Three strictly correlated dipoles in a row of three model atoms

On a continuous line, the density ρ is a sum of normalized peaks, with weights 1 for exp(−1.5|x|), 1.25 for exp(−|x − 2|) and 0.75 for exp(−|x − 5|). Pairs at distance d repel with w = 1/d³. V is the least mean repulsion of any plan, a joint distribution of the three positions with density ρ.

Bounds on the repulsion are rounded outwards (lower ones down, upper ones up), but the terms of a sum to the nearest. Gaps come from the printed numbers.

Let N(x) be the mean number to the left of x. For falling, convex w, Seidl's plan is optimal (Colombo, De Pascale and Di Marino): draw t uniformly from (0, 1), and put the dipoles where N(x) = t, t + 1 and t + 2. It keeps the count in every interval as steady as whole numbers allow. Here the dipoles' territories meet at x = 0.70 and 2.79.

To bound its energy, cut t into K equal slices. Since w is convex, a pair's mean repulsion in a slice is at least w at its mean distance (Jensen), and at most the chord of w there, drawn across all distances that the positions' ranges allow (w at the least, if they are unbounded). For K = 5, with the chords from unrounded positions:
t | ranges of the positions | mean positions | repulsion ≥ | ≤
0 to 0.2 | −∞ to −0.76, 0.70 to 1.18, 2.79 to 3.54 | −1.497, 0.939, 3.138 | 0.0692 + 0.0100 + 0.0940 ≥ 0.173 | 0.489
0.2 to 0.4 | −0.76 to −0.27, 1.18 to 1.63, 3.54 to 4.41 | −0.49, 1.41, 3.98 | 0.1458 + 0.0112 + 0.0589 ≥ 0.215 | 0.305
0.4 to 0.6 | −0.27 to 0.02, 1.63 to 1.97, 4.41 to 5.02 | −0.12, 1.81, 4.73 | 0.1391 + 0.0088 + 0.0402 ≥ 0.188 | 0.221
0.6 to 0.8 | 0.02 to 0.30, 1.97 to 2.31, 5.02 to 5.71 | 0.15, 2.13, 5.32 | 0.1288 + 0.0072 + 0.0308 ≥ 0.166 | 0.193
0.8 to 1 | 0.30 to 0.70, 2.31 to 2.79, 5.71 to ∞ | 0.49, 2.53, 6.71 | 0.1178 + 0.0042 + 0.0137 ≥ 0.135 | 0.203

Averaging over the slices, with the last upper bound standing for V in gap/V:
K | V ≥ | V ≤ | gap/V | time
1 | 0.159 | no bound | – | 0.01 s
2 | 0.167 | 1.500 | 738% | 0.01 s
5 | 0.1754 | 0.2822 | 59% | 0.03 s
20 | 0.1801 | 0.1865 | 3.5% | 0.08 s
100 | 0.18059 | 0.18091 | 0.18% | 0.3 s
500 | 0.1806284 | 0.1806469 | 0.010% | 2 s

The dual certificate is the Kantorovich potential u, whose slope at x is the leftward force from the other dipoles when one is at x. With u(−∞) = 0, uncertified and from unrounded positions:
x | ρ | N(x) | the others | u′ | u
−2 | 0.049 | 0.037 | 0.8, 2.9 | 0.055 | 0.057
−1 | 0.20 | 0.144 | 1.0, 3.3 | 0.180 | 0.165
0 | 0.84 | 0.587 | 2.0, 5.0 | 0.211 | 0.390
1 | 0.40 | 1.125 | −1.1, 3.2 | −0.032 | 0.537
2 | 0.68 | 1.619 | 0.0, 5.1 | −0.169 | 0.387
3 | 0.29 | 2.065 | −1.6, 0.9 | −0.148 | 0.227
4 | 0.22 | 2.302 | −0.5, 1.4 | −0.076 | 0.116
5 | 0.41 | 2.594 | 0.0, 2.0 | −0.040 | 0.062
6 | 0.15 | 2.851 | 0.4, 2.4 | −0.021 | 0.032
7 | 0.055 | 2.945 | 0.6, 2.6 | −0.010 | 0.017
8 | 0.020 | 2.980 | 0.7, 2.7 | −0.005 | 0.010

Moving the peaks, with their shapes fixed (K = 200):
centres | V ≥ | V ≤
0, 1, 2.5 | 0.68449 | 0.68471
0, 1.5, 3.75 | 0.33384 | 0.33398
0, 3, 7.5 | 0.067683 | 0.067737
0, 4, 10 | 0.032561 | 0.032598